Stark shift of propargyl isothiocyanate at 3 kV/cm

Treat propargyl isothiocyanate (SMILES C#CCN=C=S), with the dihedral C–C–N–C near 180°, as a rigid rotor with principal axes a, b and c, ignoring nuclear spin and any torsion or inversion (whose tunnelling can average away a component of a real dipole). Its calculated dipole (B3LYP/def2-SVPD) is 2.74 D along the a axis and 1.27 D along the b axis. With no angular momentum about the field, a state is a function of the field's direction n = (x, y, z) in the frame (a, b, c). In GHz, with its rounded rotational constants, a coupling of 0.5034 per D·kV/cm and L = −i n×∇ on the unit sphere,

H = 22.09 L_x² + 0.9871 L_y² + 0.9505 L_z² − 4.14x − 1.92y.

Bound its lowest eigenvalue E, and how well 3 kV/cm orients the dipole. All claims are about this model, not about experiment.

Bounds, including derived ones and any figure marked "at least", are rounded outwards (lower ones down, upper ones up), and the field term's minimum is rounded down. Gaps and percentages come from the printed bounds.

The field term alone gives E ≥ −4.56356. To use the kinetic energy, take Barta's bound E ≥ min Hψ/ψ with ψ = exp(k·n). The linear part of this local energy is (1.9376k_x − 4.14)x + (23.0405k_y − 1.92)y, when k_z = 0, and the rest is −22.09(n×k)_x² − 0.9871(n×k)_y² − 0.9505(n×k)_z². Cancelling the linear part, with k ≈ (2.14, 0.0833, 0), proves E ≥ −4.66, worse than before. The better choice k = (1.15, 0.077, 0) has

Hψ/ψ ≈ −1.9118x − 0.1459y − 0.0056x² + 0.1683xy − 1.257y² − 1.4364z².

Add 1.437(x² + y² + z² − 1), which is zero, and complete the squares:

1.431(x + 0.0588y − 0.6678)² + 0.175(y − 0.09561)² + 0.0005886z² − 2.0769.

Done in exact fractions, this gives E ≥ −2.077.

From above, k = (1.4, 0.08, 0) has |⟨n⟩| = coth 2|k| − 1/(2|k|) = 0.650794, with |k| = 1.40228, and energy (0.650794/1.40228)(0.9688·1.4² + 11.52025·0.08² − 4.14·1.4 − 1.92·0.08). Hence E ≤ −1.845.

For a convergent ladder, keep the spherical harmonics up to J, and within the rest replace the field term by its minimum, about −4.56356. That lowers H and leaves only shell J + 1 coupled; higher shells lie above 0.9505(J + 2)(J + 3) − 4.56356. At J = 0 the coupled levels solve E = −4.14²/[3(−2.626 − E)] − 1.92²/[3(18.477 − E)], the rest of shell 1 lies at 18.514, and the bound is the least of all these.

J | lower | Ritz (upper) | gap/|E| | time
0 | −4.1 | 0 | 221% | 4 ms
1 | −2.15 | −1.64 | 27% | 4 ms
2 | −1.864 | −1.849 | 0.81% | 4 ms
3 | −1.85905 | −1.85886 | 0.010% | 8 ms
4 | −1.8590081 | −1.8590069 | 6.5×10⁻⁵% | 6 ms
5 | −1.8590079 | −1.8590078 | 5.4×10⁻⁶% | 7 ms

So the exponentials miss E by 12% from below and 0.75% from above, and the ladder passes them at J = 2 and J = 2. Second-order perturbation theory, −(4.14²/1.9376 + 1.92²/23.0405)/3 = −3.00, is too low by at least 1.1. Harmonic libration about the field, with quanta 2.945 and 6.565, gives half their sum less 4.56356, or 0.191, too high by at least 2.0. Taken alone, the dipole along a gives [−1.8228, −1.8227] and the dipole along b gives [−0.053326, −0.053325]; their sum is too low by at least 0.017.

E is concave in the field, and its slope against the relative field is −√(4.14² + 1.92²)⟨cos⟩, for the angle between dipole and field. At 2.97 and 3.03 kV/cm it is at least −1.831457 and −1.886639, against at most −1.859007 midway. So (−1.831457 + 1.859007)/0.01 ≤ √(4.14² + 1.92²)⟨cos⟩ ≤ (−1.859007 + 1.886639)/0.01, and for propargyl isothiocyanate ⟨cos⟩ lies in [0.6036, 0.6055]. The last Ritz state has ⟨n⟩ = (0.649, 0.038, 0), uncertified, for a dipole along (0.907, 0.421, 0). The next eigenvalue of this H, 1.9376 above E without a field, lies in [2.487810, 2.487811] by the last row's matrices, which is 4.34681 to 4.34682 above it.

Gaps and ratios use the printed bounds unless stated. Intermediate decimals and uncertified values are each rounded from full precision, but the libration estimate uses the printed ones. The comparisons with E use the table's best bounds, which are tighter than the worked exponentials'.